Two-sided bounds on the π ionization energies of benzoxazole

Benzoxazole, C₇H₅NO, has the SMILES c1ccc2ocnc2c1, whose order numbers its heavy atoms. It is held planar, with these (y, z) in Å: C1 (0.73, −1.76), C2 (−0.67, −1.79), C3 (−1.43, −0.61), C4 (−0.69, 0.57), O5 (−1.15, 1.87), C6 (−0.01, 2.61), N7 (1.11, 1.96), C8 (0.71, 0.62), C9 (1.45, −0.56). Hydrogens lie on the outer bisectors, with C–H = 1.09 Å. Ĥ is the Coulomb Hamiltonian of 8 of its 10 valence π electrons (54 electrons in all are frozen) in 8 orbitals: π₂² π₃² π₄² π₅² of Hartree–Fock (RHF) in 6-31G, and the 4 virtual π combinations closest to the STO-3G space. Its rounded integrals define a finite-basis problem, not the continuum one. Energies are in eV, with totals counted from E(RHF) = −397.109 Eh. The Fock levels are π₂ −13.90, π₃ −12.65 (39% on N7), π₄ −9.34 (31% on C1), π₅ −8.97 (26% on C2), π₆ 4.70 (29% on C6), π₇ 5.93 (32% on C4), π₈ 7.45 (28% on N7) and π₉ 12.09 (19% on C8). Percentages are uncertified weights of orbitals on atoms and, below, of vectors in excitations i → a of the RHF determinant (only the largest are listed).

ψ is the lowest of 1764 ¹A′ states (in Cs). Bound the vertical ionization energies I₁ ≤ I₂ ≤ …, counted within each symmetry, to ²A″ states of C₇H₅NO⁺ in the same orbitals, with trial spaces of up to n + 1 holes and n particles (1h, 2h1p, …) and sharp floors under higher levels. Bounds are rounded outwards. Widths are taken from the printed bounds; other table entries, intermediate steps and diagnostics use unrounded values.

As exceptions, the intervals for I + ε and comparisons between bounds come from the printed numbers. In the tables, the Ritz value θ₁ is an upper bound, and so is rounded up.

A converged Temple bound fixes ψ's energy at −2.4394. Counted from there, Ritz values θ_j are upper bounds on I_j. Let W be the Gram matrix of their residuals, with W₁₁ = σ₁². Let β_m be level m + 1, rounded down after an untimed diagonalization and proved by a Cholesky factorization, so that I_(m+1) ≥ β_m. If θ_m < β_m, the eigenvalues of the m×m matrix θ_j δ_jk − W_jk/√((β_m − θ_j)(β_m − θ_k)) are lower bounds on I₁ to I_m (Lehmann; Temple for m = 1).

²A″ has 2352 states, beginning with 89% π₅ hole, 88% π₄ hole, 68% π₃ hole and 62% π₂ hole, and β₁ = 9.38, β₂ = 12.15 and β₃ = 12.89. The bare π₅ hole has θ = 8.974 + 2.439, and 22% of its variance is from 2h1p terms; its largest part is 8.8% π₄² π₅ → π₇². At 5h4p, θ₁ = 9.145, θ₂ = 9.391, W₁₁ = 0.1261, W₂₂ = 0.1407 and |W₁₂| = 0.0006462. Temple gives I₁ ≥ 9.145 − 0.1261/(9.38 − 9.145) ≈ 8.60. For m = 2 the diagonal is 9.145 − 0.1261/3.005 = 9.10 and 9.391 − 0.1407/2.759 = 9.34, and the coupling 0.0006462/√(3.005×2.759) = 0.000224, so I₁ ≥ 9.10 and I₂ ≥ 9.33.
space | size | ms | θ₁ | σ₁ | I₁ ≥ (m = 1) | I₁ ≥ (m = 2) | I₁ ≥ (m = 3) | I₂ without β₁ | I₃ without β₂
1h | 4 | 10 | 11.42 | 6.83 | – | −119 | – | [−52.00, 11.78] | ≤ 15.10
2h1p | 68 | 10 | 10.67 | 5.91 | – | −20.53 | – | [−12.78, 11.00] | ≤ 13.90
3h2p | 412 | 19 | 9.29 | 2.29 | −44.31 | 7.37 | −2.46 | [7.82, 9.54] | [7.85, 12.39]
4h3p | 1176 | 150 | 9.20 | 1.55 | −3.89 | 8.36 | 7.79 | [8.54, 9.45] | [8.68, 12.24]
5h4p | 1940 | 610 | 9.146 | 0.355 | 8.607 | 9.103 | 9.111 | [9.350, 9.391] | [11.92, 12.17]
6h5p | 2284 | 1100 | 9.1438 | 0.173 | 9.0173 | 9.1338 | 9.1357 | [9.378, 9.389] | [12.103, 12.160]
At 3h2p, m = 2 is 28 times as tight as Temple.

The best bounds, including those from β, compare with Koopmans' theorem (ε is the Fock level, as rounded) as follows, for the distinct tabulated levels enclosed to within 2 eV:
state | largest part | I | width/I | Koopmans' −ε | I + ε
1 ²A″ | 89% π₅ hole | [9.1357, 9.1438] | 0.089% | 8.97 | [0.1657, 0.1738]
2 ²A″ | 88% π₄ hole | [9.38, 9.389] | 0.096% | 9.34 | [0.040, 0.049]
3 ²A″ | 68% π₃ hole | [12.15, 12.160] | 0.082% | 12.65 | [−0.500, −0.490]